Casimir bounds for Fe₈ as a sulfide-bridged cube

All 8 sites are Fe²⁺ (s = 2). H = Σ J Sᵢ·Sⱼ over 12 bonds (model values, cm⁻¹):
J = 100 on 1–2, 1–4, 1–5, 2–3, 2–6, 3–7, 4–8, 5–8, 6–7
J = 50 on 3–4, 5–6, 7–8
Bound E₀, the lowest of its 390,625 energies, by splitting H into solvable pieces.

Bounds are rounded outwards (lower ones down, upper ones up). Gaps, the slack and its shares come from the printed numbers.

If H is a sum of pieces, E₀ is at least the sum of their lowest eigenvalues. S(A) sums the spins on the sites A, so S(A)² = Σ s(s+1) + 2Σ Sᵢ·Sⱼ. Two such spins of sizes a and b, coupled to c (written a ⊗ b → c), have S(A)·S(B) = [c(c+1) − a(a+1) − b(b+1)]/2. Images are under the 4 symmetries generated by (1 2)(3 4)(5 6)(7 8) and (1 2)(3 5)(4 6)(7 8).

Minimizing each bond, E₀ ≥ −9×100×2×(2 + 1) − 3×50×2×(2 + 1) = −6300. That would need S₁·S(2,4,5) = −3×6 = −18, below its minimum −14.

A star is a site with some of its neighbours. A linear program shares the couplings among stars:
  50 S₁·S(2,4,5) ≥ −50×2×(6 + 1) = −700; likewise S₂·S(1,3,6)
  25 S₃·S(2,4,7) ≥ −25×2×(6 + 1) = −350; likewise S₄·S(1,3,8), S₅·S(1,6,8) and S₆·S(2,5,7)
  25 S₇·S(3,6,8) ≥ −25×2×(6 + 1) = −350; likewise S₈·S(4,5,7)
  25 S₁·S(4,5) ≥ −25×2×(4 + 1) = −250; likewise S₂·S(3,6)
  50 S₇·S(3,6) ≥ −50×2×(4 + 1) = −500; likewise S₈·S(4,5)
Pairs in several pieces get their full J: 2×50 = 100 on 1–2; 50 + 2×25 = 100 on 1–4, 3–7; 2×25 = 50 on 3–4, 7–8 (and pairs equivalent by symmetry). So E₀ ≥ −2×700 − 4×350 − 2×350 − 2×250 − 2×500 = −5000. Bicliques such as S(1,3)·S(2,4) gain nothing.

Any state's mean energy bounds E₀ from above. A collinear state with 2, 4, 5, 7 down satisfies every bond and gives −9×400 − 3×200 = −4200. In a coupled state Sᵢ acts as gᵢS(A) (projection theorem), with g = 1 at first. Joining A to B adds the energy K times the product S(A)·S(B), where K = Σ J gᵢgⱼ over the bonds between them:
  Align S(1,3,6) to 6: g = 1/3.
  Align S(4,5,7) to 6: g = 1/3.
  S(4,5,7) with S₈, 6 ⊗ 2 → 4: product (20 − 42 − 6)/2 = −14, K = 2×100×(1/3) + 50×(1/3) = 250/3, energy −3500/3; g scales by (42 − 14)/20 = 7/5 and −2/5.
  S₂ with S(4,5,7,8), 2 ⊗ 4 → 6: product (42 − 6 − 20)/2 = 8, K = 0, energy 0; g scales by (6 + 8)/42 = 1/3 and 2/3.
  S(1,3,6) with S(2,4,5,7,8), 6 ⊗ 6 → 0: product (0 − 42 − 42)/2 = −42, K = 3×100×(1/3)×(1/3) + 4×100×(14/45)×(1/3) + 2×50×(14/45)×(1/3) = 2300/27, energy −32200/9.
So E₀ ≤ −3500/3 − 32200/9 = −42700/9, with S = 0.

method | certified E₀ | relative gap to −4846.9
12 bonds | ≥ −6300.0 | 30%
+ 32 stars | ≥ −5000.0 | 3.2%
+ 6 bicliques | ≥ −5000.0 | 3.2%
+ mixtures of S(A)², S(B)², S(A)·S(B) (<0.1 s) | ≥ −5000.0 | 3.2%
SDP, ⟨O†O⟩ ≥ 0 for O linear in the spins (11 moments, <0.1 s) | ≥ −6300.1 | 30%
SDP, O quadratic (135 moments, <0.1 s) | ≥ −4853.6 | 0.14%
collinear | ≤ −4200.0 | 13%
coupled | ≤ −4744.4 | 2.1%
matrix-product state (80 multiplets kept, S = 0, 0.8 s) | ≤ −4846.9 | 0

Uncertified ⟨Sᵢ·Sⱼ⟩, averaged over images, in the matrix-product state (coupled state in brackets): −4.45 (−4.67) on 1–2, −4.66 (−4.51) on 1–4, −4.24 (−4.36) on 3–4, −4.77 (−4.51) on 3–7, −4.12 (−4.67) on 7–8. The last split's slack, −4846.9 + 5000 = 153.1, divides among its pieces by how far their means in that state (from unrounded correlations) exceed their minima:
piece | mean | minimum | share with images
50 S₇·S(3,6) | −477.4 | −500 | 30%
25 S₁·S(4,5) | −232.8 | −250 | 22%
25 S₃·S(2,4,7) | −341.7 | −350 | 22%
50 S₁·S(2,4,5) | −688 | −700 | 16%
25 S₇·S(3,6,8) | −341.8 | −350 | 11%
Rounding makes the shares total 101%.